Exact dimer ground states of a spin-(½, ½, 3/2) chain with one dimer and a lone spin per cell

Each cell n ∈ ℤ has spins aₙ, bₙ and cₙ of lengths ½, ½ and 3/2 (ħ = 1), in that order. With Tₙ = aₙ + bₙ,

H = D + λV, D = Σₙ 0.5 Tₙ², V = Σₙ [cₙ·Tₙ₊₁ + cₙ·Tₙ − cₙ₊₁·Tₙ].

Singlets on these dimers have energy 0. Bracket the range −λ₋ ≤ λ ≤ λ₊ in which no state is lower.

Bounds are rounded outwards (lower ones down, upper ones up), but values after ≈ are rounded to the nearest. Percentages come from the printed bounds.

If C is a spin, or a sum of spins, outside a dimer of total spin T, and has length at most ℓ, then −r T²/2 ≤ C·T ≤ ℓ T²/2, with r = 1 for ℓ = ½ and ℓ + 1 otherwise, the triplet being the worst case. H ≥ 0 as long as each dimer's term in D pays for its terms in λV.

For λ > 0, the terms of V, grouped by dimer, obey (cₙ₋₁ + cₙ)·Tₙ − cₙ₊₁·Tₙ ≥ −(4 + 3/2) Tₙ²/2, so λ₊ ≥ 2/11.

Any state with ⟨λV⟩ < 0 wins once |λ| > ⟨D⟩/|⟨V⟩|. Trial states that gained little or nothing are left out. As a product state that repeats every cell, couple c₁ with b₁ + a₂ (spin 1) to total spin ½, pointing up, so that, for example, ⟨b₁·c₁⟩ = −5/4, ⟨cᶻ₁⟩ = 5/6 and ⟨bᶻ₁⟩ = −1/6. Per cell this has ⟨D⟩ = 7/9 and ⟨V⟩ = −5/2, so λ₊ ≤ 14/45 ≈ 0.3111. The best state of a finite run, with singlets and unpolarized lone spins elsewhere, gives λ₊ ≤ 1/4 on c₁…c₂ (total spin 2) and 0.1819 on c₁…c₃ (½). Optimally weighted clusters of up to 6 spins add nothing visible to 2/11. So 2/11 ≤ λ₊ ≤ 0.1819. The upper bound comes from the finite run c₁…c₃, by a separate certificate that is not printed.

For λ < 0, the terms of −V, grouped by dimer, obey cₙ₊₁·Tₙ − (cₙ₋₁ + cₙ)·Tₙ ≥ −(5/2 + 3) Tₙ²/2, so λ₋ ≥ 2/11.

As a product state that repeats every two cells, couple c₂ with a₁ + b₁ (spin 1) to total spin ½, pointing up, so that, for example, ⟨a₁·c₂⟩ = −5/4, ⟨cᶻ₂⟩ = 5/6 and ⟨aᶻ₁⟩ = −1/6; couple a₂ with b₂ to a singlet, so that ⟨a₂·b₂⟩ = −3/4; point c₁ down. Per cell this has ⟨D⟩ = 1/2 and ⟨V⟩ = 49/36, so λ₋ ≤ 18/49 ≈ 0.3673. Finite runs give λ₋ ≤ 1/3 on c₁…c₂ (total spin 4), 0.2673 on a₁…c₂ (1) and 0.1985 on c₁…c₃ (5/2). Sharing each term among its copies in a cluster, equally or optimally, gives these lower bounds on λ₋:

best cluster tried of each length | equal shares | optimized | short of 0.1985 by | time
a₁…c₂ | 0.163 | 0.1907 | 3.9% | 0.05 s
c₁…c₃ | 0.137 | 0.1984 | 0.050% | 0.09 s

So 0.1984 ≤ λ₋ ≤ 0.1985. The lower bound comes from the row c₁…c₃, and the upper from the finite run c₁…c₃, by separate certificates that are not printed.